The anatomy of a DQG certificate for FBP⁻, (12e, 10o)

The model geometry is linear, with these bond lengths in Å: B–F 1.34; B–P 1.69. H is the Coulomb Hamiltonian of 12 electrons in the 10 natural orbitals of a ¹A₁ CASSCF/cc-pVDZ solution, with 9 inner orbitals (7 a₁, 1 b₁, 1 b₂) kept full. This finite model is defined by its integrals in double precision, and its lower bounds say nothing about the continuum.

Orbitals (C2v labels; main atomic weights; outer means beyond the valence shells):
1 (b₁), 2 (b₂): π(B–P); P 3p 65%, B 2p 34%
3 (a₁): σ(B–P); P 3p 52%, B 2s 36%
4 (b₁), 5 (b₂): F 2pπ
6 (a₁): σ(B–F); F 2p 73%, B 2p 17%
7 (a₁): σ*(B–F); B 2s 37%, B 2p 17%, F 2p 10%, non-valence 23%
8 (b₁), 9 (b₂): partly outer F pπ
10 (a₁): σ*(B–P); P 3p 31%, B 2p 23%, B 2s 15%, non-valence 16%

The determinant Φ with occupations |2222220000⟩ lies at −464.8907 hartree. E is H's lowest singlet eigenvalue, in millihartree (mEh) from there, and −E will be called the correlation energy. Which spin and symmetry blocks of the D, Q and G conditions carry the lower bound, and which squares hold its slack?

Energy bounds are rounded outwards (lower ones down, upper ones up). The gaps and percentages that follow come from the printed numbers, except the channels' shares in Φ and Ψ, which are rounded to add up to 100%.

⟨H⟩ is linear in the one- and two-electron density matrices (the moments), so its minimum under conditions that every state obeys is a lower bound, here certified in interval arithmetic. The minimizing moments are called the optimum. With annihilators a, occupations n = a†a and their total N, ⟨B†B⟩ ≥ 0 for any linear combination B of monomials aa (D), a†a† (Q) or a†a (G). For aaa (T1) or a†aa (T2), the three-electron terms cancel in ⟨B†B + BB†⟩ ≥ 0. T2′ is ⟨B†B + CC†⟩ ≥ 0, where C is of type a†aa and B adds single annihilators to it. The moments are spin-invariant, and obey the sum rules ⟨X(N − 12)⟩ = ⟨XS_z⟩ = 0 for X = 1 or a†a. So the 12 electrons form 21 singlet and 45 triplet pairs, and the 8 holes 10 and 18. The singlet operators are P(p,q) = (a_p↑a_q↓ + a_q↑a_p↓)/√2, P(p,p) = a_p↑a_p↓ and C(p,q) = (a†_p↑a_q↑ + a†_p↓a_q↓)/√2, and the triplets are represented by R(p,q) = a_p↑a_q↑ and M(p,q) = a†_p↑a_q↓. Each condition thus splits into a singlet and a triplet channel, which are matrices with a row for each operator.

Full CI (3,588 ¹A₁ functions) gives a state Ψ with the leading weights |2222220000⟩ 0.963, |2221120110⟩ 0.0057, |2221211100⟩ 0.0051, |2222111010⟩ 0.0051, |2222202000⟩ 0.0034, |2220220200⟩ 0.0032 and occupations 1.997, 1.997, 1.989, 1.981, 1.981, 1.979, 0.023, 0.021, 0.021, 0.011. Ψ proves E ≤ −109.171 and is numerically exact, so a lower bound's gap to that is its own slack. DQG gives E ≥ −117.07 in 0.6 s, a gap of 7.899 mEh, or 7.2% of the correlation energy.

The multipliers found write H − L = Σ w B†B, with L the bound and w ≥ 0 in mEh, up to the sum rules and the spin average. So in Φ the squares add up to −L = 117.07 mEh. These are the largest, with the leading terms of each normalized B (all such details are uncertified).
block | terms of B that annihilate Φ | its other terms | w | ⟨B†B⟩ in Φ | product
G singlet A₁ | 0.50 C(6,7) − 0.43 C(4,8) − 0.43 C(5,9) + … | −0.20 C(3,3) + 0.19 C(4,4) + 0.19 C(5,5) − 0.17 C(1,1) − 0.17 C(2,2) + … | 2500 | 0.029 | 72.5
G singlet A₁ | 0.54 C(3,10) + 0.39 C(3,7) − 0.37 C(1,8) + … | −0.12 C(6,6) + 0.09 C(1,1) + 0.09 C(2,2) + 0.09 C(3,3) − 0.08 C(4,4) + … | 943 | 0.014 | 13.2
G triplet A₁ | 0.55 M(6,7) − 0.51 M(4,8) − 0.51 M(5,9) + … | −0.06 M(7,6) + 0.05 M(8,4) + 0.05 M(9,5) + 0.02 M(10,6) − 0.01 M(7,3) + … | 1006 | 0.0080 | 8.05
G singlet A₁ | 0.53 C(3,10) − 0.36 C(10,10) + 0.27 C(4,8) + … | −0.30 C(3,3) + 0.22 C(4,4) + 0.22 C(5,5) − 0.10 C(1,1) − 0.10 C(2,2) + … | 505 | 0.0090 | 4.55
That is 84% of the sum.

In Ψ they add up to the gap, and the bound would be exact if every B annihilated Ψ. These are the largest there.
block | terms of B that annihilate Φ | its other terms | w | ⟨B†B⟩ in Ψ | product
G singlet A₁ | 0.50 C(6,7) − 0.43 C(4,8) − 0.43 C(5,9) + … | −0.20 C(3,3) + 0.19 C(4,4) + 0.19 C(5,5) − 0.17 C(1,1) − 0.17 C(2,2) + … | 2500 | 0.00033 | 0.825
G singlet A₁ | 0.53 C(3,10) − 0.36 C(10,10) + 0.27 C(4,8) + … | −0.30 C(3,3) + 0.22 C(4,4) + 0.22 C(5,5) − 0.10 C(1,1) − 0.10 C(2,2) + … | 505 | 0.0014 | 0.707
G singlet A₁ | 0.54 C(3,10) + 0.39 C(3,7) − 0.37 C(1,8) + … | −0.12 C(6,6) + 0.09 C(1,1) + 0.09 C(2,2) + 0.09 C(3,3) − 0.08 C(4,4) + … | 943 | 0.00053 | 0.500
G singlet A₁ | 0.44 C(3,10) − 0.34 C(7,10) + 0.33 C(7,7) + … | 0.44 C(6,6) − 0.18 C(4,4) − 0.18 C(5,5) − 0.07 C(1,1) − 0.07 C(2,2) + … | 239 | 0.0013 | 0.311
That is 30% of the sum.

Each channel's share of those two sums, over all its squares before rounding, and the bound without it:
channel | rows | in Φ | in Ψ | E ≥ without it | factor on the gap
D singlet | 55 | 4% | 4% | −119.70 | ×1.33
D triplet | 45 | < 1% | < 1% | −117.07 | ×1.00
Q singlet | 55 | 8% | 12% | −122.85 | ×1.73
Q triplet | 45 | 1% | 14% | −122.29 | ×1.66
G singlet | 100 | 79% | 56% | −669 | ×70.9
G triplet | 100 | 8% | 14% | −124.21 | ×1.90

Without the G singlet, the optimum violates G, for example on orbitals 4 [F 2pπ], 6 [σ(B–F)], 7 [σ*(B–F)] and 8 [partly outer F pπ]. Take B₁ = a†₈↓a₄↓, B₂ = a†₇↓a₆↓ and B₃ = a†₄↑a₈↑.
rounded mean of | Ψ | optimum
B₁†B₁ = n₄↓(1−n₈↓) = n₄↓ − n₄↓n₈↓ | 0.989 | 0.870
B₂†B₂ = n₆↓(1−n₇↓) = n₆↓ − n₆↓n₇↓ | 0.987 | 0.793
B₃†B₃ = (1−n₄↑)n₈↑ = n₈↑ − n₄↑n₈↑ | 0.009 | 0.114
B₁†B₂ = a†₄↓a₈↓a†₇↓a₆↓ = −a†₄↓a†₇↓a₈↓a₆↓ | −0.008 | −0.003
B₁†B₃ = a†₄↓a₈↓a†₄↑a₈↑ = a†₄↑a†₄↓a₈↓a₈↑ | −0.057 | −0.244
B₂†B₃ = a†₆↓a₇↓a†₄↑a₈↑ = −a†₄↑a†₆↓a₈↑a₇↓ | 0.040 | 0.216
For B = B₁ − B₂ + 4B₃, the last column gives ⟨B†B⟩ = 0.870 + 0.793 + 16×0.114 + 2×0.003 − 8×0.244 − 8×0.216 = −0.187, against 1.360 in Ψ.

Without the G triplet, the optimum violates G, for example on orbital 10 [σ*(B–P)]. For B = a†₁₀↑a₁₀↓, B†B = (1−n₁₀↑)n₁₀↓ = n₁₀↓ − n₁₀↑n₁₀↓ has the mean 0.0027 in Ψ, but −0.0015 in that optimum.

Without the Q singlet, the optimum violates Q, for example on orbitals 4 [F 2pπ] and 8 [partly outer F pπ]. Take B₁ = a†₈↑a†₈↓ and B₂ = a†₄↑a†₄↓.
rounded mean of | Ψ | optimum
B₁†B₁ = (1−n₈↑)(1−n₈↓) = 1 − n₈↑ − n₈↓ + n₈↑n₈↓ | 0.9826 | 0.9837
B₂†B₂ = (1−n₄↑)(1−n₄↓) = 1 − n₄↑ − n₄↓ + n₄↑n₄↓ | 0.0036 | 0.0018
B₁†B₂ = a₈↓a₈↑a†₄↑a†₄↓ = a†₄↑a†₄↓a₈↓a₈↑ | −0.0571 | −0.0698
In the last column the cross term's size exceeds the Cauchy–Schwarz limit √(0.9837×0.0018) = 0.0421. For B = B₁ + 10B₂, ⟨B†B⟩ = 0.9837 + 100×0.0018 − 20×0.0698 = −0.2323, against 0.2006 in Ψ.

Without the Q triplet, the optimum violates Q, for example on orbitals 1, 2 [π(B–P)]. For B = a†₁↑a†₂↑, B†B = (1−n₁↑)(1−n₂↑) = 1 − n₁↑ − n₂↑ + n₁↑n₂↑ has the rounded mean 0.000 in Ψ, but −0.003 in that optimum.

Without the D singlet, the optimum violates D, for example on orbitals 4 [F 2pπ], 7 [σ*(B–F)] and 8 [partly outer F pπ]. Take B₁ = a₄↓a₄↑, B₂ = a₇↓a₇↑ and B₃ = a₈↓a₈↑.
rounded mean of | Ψ | optimum
B₁†B₁ = n₄↑n₄↓ | 0.9847 | 0.9852
B₂†B₂ = n₇↑n₇↓ | 0.0046 | 0.0080
B₃†B₃ = n₈↑n₈↓ | 0.0037 | 0.0045
B₁†B₂ = a†₄↑a†₄↓a₇↓a₇↑ | −0.0097 | −0.0217
B₁†B₃ = a†₄↑a†₄↓a₈↓a₈↑ | −0.0571 | −0.0688
B₂†B₃ = a†₇↑a†₇↓a₈↓a₈↑ | 0.0012 | −0.0031
For B = B₁ + 4B₂ + 9B₃, the last column gives ⟨B†B⟩ = 0.9852 + 16×0.0080 + 81×0.0045 − 8×0.0217 − 18×0.0688 − 72×0.0031 = −0.1575, against 0.3390 in Ψ.

Dropping a single symmetry block of G gives these lower bounds, and factors on the gap.
symmetry | rows | singlet | triplet
A₁ | 34 | −661 (×69.9) | −123.70 (×1.84)
A₂ | 18 | −119.92 (×1.36) | −117.14 (×1.01)
B₁ | 24 | −121.80 (×1.60) | −117.26 (×1.02)
B₂ | 24 | −121.80 (×1.60) | −117.26 (×1.02)

Adding three-index channels to DQG, one at a time:
added | rows | E ≥ | gap closed | seconds
T1 doublet | 330 | −114.27 | 35% | 1.3
T1 quartet | 120 | −116.31 | 9.6% | 0.7
T2′ doublet | 1010 | −109.476 | 96% | 11
T2′ quartet | 450 | −113.26 | 48% | 2.2
all four | 1910 | −109.476 | 96% | 16